Two-sided bounds on the lowest M = 0⁺ level of charges −1, −1, +5/4 with masses 1.2, 1, ∞ in a plane

Particles 1, 2 and 3 have charges −1, −1, +5/4 and masses 1.2, 1, ∞, and move in a continuous plane, with 1/r potentials. With ħ = 1,
H = p₁²/2.4 + p₂²/2 − 1.25/r₁ − 1.25/r₂ + 1/r₁₂,
where r₁ and r₂ are measured from particle 3.
The M = 0⁺ sector has angular momentum 0 and even parity under reflection. Its continuum starts at E∞ = −3.75, the 1s energy of the pair (1, 3). Enclose its lowest level E₁, relative to the binding energy B₁ = E∞ − E₁.

Bounds and the final ranges are rounded outwards (lower ends down, upper ends up). Gaps, shortfalls and percentages in the text come from the printed numbers, unless stated otherwise.

Dropping the repulsion. Removing the positive term 1/r₁₂ lowers every level and leaves the hydrogenic energies −0.9375/(n₁ − ½)² − 0.78125/(n₂ − ½)², of which those with both particles above 1s lie in the continuum. So E₁ ≥ −6.875 (1s1s), E₂ ≥ −4.098 (1s2s) and E₃ ≥ −3.875 (1s3s). Particle 1's orbital is named first. The radial functions begin 1s ∝ exp(−3r₁), 1s ∝ exp(−2.5r₂), 2s ∝ (1 − (5/3)r₂) exp(−(5/6)r₂) and 3s ∝ (1 − 2r₂ + 0.5r₂²) exp(−0.5r₂).

Bazley's projection. Part of the repulsion can be put back: summed over the lowest j of these states, Cauchy–Schwarz gives 1/r₁₂ ≥ Σ |m⟩(D⁻¹)ₘₙ⟨n| with Dₘₙ = ⟨m|r₁₂|n⟩. For 1s1s, 1s2s and 1s3s,
D ≈ [0.542, −0.113, −0.0476; −0.113, 2.82, −0.891; −0.0476, −0.891, 7.61],
D⁻¹ ≈ [1.86, 0.0814, 0.0212; 0.0814, 0.372, 0.0440; 0.0212, 0.0440, 0.137],
whose diagonal keeps 58%, 75% and 73% of their mean repulsions 3.21, 0.494 and 0.187. Adding such a matrix, unrounded, to the j energies and diagonalizing gives the bounds below. States left out keep their energies, and are named in brackets where they set a bound.
j | up to | E₁ ≥ | E₂ ≥
1 | 1s1s | −5.029 | −4.098 (1s2s)
2 | 1s2s | −5.018 | −3.875 (1s3s)
3 | 1s3s | −5.016 | −3.814 (1s4s)
4 | 1s4s | −5.015 | −3.789 (1s5s)
5 | 1s5s | −5.015 | −3.777

Temple and Lehmann. Take the bound on E₂ as ρ = −3.777. No level lies between E₁ and ρ, so (H − E₁)(H + 3.777) ≥ 0. Any ψ with ⟨H⟩ < −3.777 and variance σ² then gives E₁ ≥ ⟨H⟩ − σ²/(−3.777 − ⟨H⟩). Temple's bound uses the lowest Rayleigh–Ritz function, and Lehmann's the function that maximizes the right-hand side, among
ψ = P(Ω) exp(−3r₁ − 2.9r₂) + P(Ω − 1) exp(−8.6r₁ − 8.6r₂),
where each P(n) is a polynomial of degree n in r₁, r₂, r₁₂ (absent for n < 0). In a plane 1/r isn't square-integrable, so ‖Hψ‖ is finite only if the poles cancel. P is therefore restricted so that each term has the logarithmic slopes −3 in r₁, −2.5 in r₂ and 12/11 in r₁₂ at every contact where it doesn't vanish. The first that qualifies is, to three digits,
(1 + 0.4r₂ + 1.09r₁₂ + 0.436r₂r₁₂) exp(−3r₁ − 2.9r₂).
For φ = exp(−3r₁ − 2.9r₂), with θᵢ the angle at particle i,
Hφ/φ ≈ −7.955 + 0.2/r₂ + 1/r₁₂,
[H, r₁₂]φ/φ ≈ −0.917/r₁₂ + 2.5 cos θ₁ + 2.9 cos θ₂,
so a factor 1 + 1.09r₁₂ cancels φ's pole at r₁₂ = 0. The table gives the Ritz upper bound, that function's variance, the two lower bounds, and the gap from Lehmann to Ritz.
Ω | terms | Ritz | σ² | Temple | Lehmann | gap/B₁ | seconds
2 | 2 | −4.19 | 1.446 | −7.7 | −7.1 | 5.0 | 0.02
3 | 10 | −4.327 | 0.114 | −4.54 | −4.49 | 0.28 | 0.04
4 | 29 | −4.336 | 0.0388 | −4.406 | −4.349 | 0.022 | 0.08
5 | 59 | −4.3376 | 0.00443 | −4.3456 | −4.3390 | 0.0024 | 0.2
6 | 102 | −4.33779 | 0.00130 | −4.3402 | −4.33809 | 5.1e-4 | 0.8
7 | 160 | −4.33782 | 2.96e-4 | −4.33835 | −4.33794 | 2.0e-4 | 2
8 | 235 | −4.337828 | 8.69e-5 | −4.33799 | −4.337882 | 9.2e-5 | 4
Interval arithmetic certifies −4.337882 ≤ E₁ ≤ −4.337828, and the upper bound gives the scale B₁ ≈ 0.5878.

Uncertified moments of three trial functions for E₁:
function | Ritz, Ω = 3 | Lehmann, Ω = 3 | Ritz, Ω = 8
⟨r₁⟩ | 0.4167 | 0.3952 | 0.4274
⟨r₂⟩ | 0.6508 | 0.6712 | 0.6919
⟨r₁₂⟩ | 0.8519 | 0.8509 | 0.9009
⟨1/r₁₂⟩ | 1.912 | 1.924 | 1.869

Lehmann's bound on E₁ at Ω = 6, with other proved values of ρ, each rounded down, and its shortfall from the upper bound −4.337828:
level that ρ bounds, and how | ρ | E₁ ≥ | shortfall/B₁
E₂, no repulsion | −4.098 | −4.33858 | 0.0013
E₂, as above | −3.777 | −4.33809 | 4.5e-4

Where the slack in E₁ is. By quadrature, each range of the larger distance holds these shares of the Ritz function's probability and variance:
max(r₁, r₂) | probability at Ω = 6 | σ² at Ω = 3 | σ² at Ω = 6
below 0.08 | 0.2% | 1.8% | 15.7%
0.08 to 0.3 | 8.9% | 34.2% | 50.9%
0.3 to 0.9 | 56.4% | 48.4% | 18.4%
0.9 to 2 | 31.0% | 10.8% | 10.2%
above 2 | 3.5% | 4.8% | 4.8%

Bazley's slack. At j = 5, with an eigenvector of about 0.998 1s1s − 0.065 1s2s − 0.017 1s3s − 0.0071 1s4s + …, the bound E₁ ≥ −5.015 falls short of the best upper bound by 1.2 B₁. By the unrounded bounds, adding the single state 2s2s recovers 0.0079% of the shortfall and 2p2p 0.14%. Adding 2s3s recovers under 0.001%. These gains needn't add, and these states together recover 0.19%.

What follows. Far out, particle 2 feels −0.25/r, so B = 0.03125/ν² defines an effective quantum number ν. The last 3 columns show how far each lower bound falls short of the best upper one, divided by that level's scale.
k | Bₖ | ν | no repulsion | Bazley | Lehmann
1 | 0.587828 to 0.587882 | 0.230 to 0.231 | 4.3 | 1.2 | 9.2e-5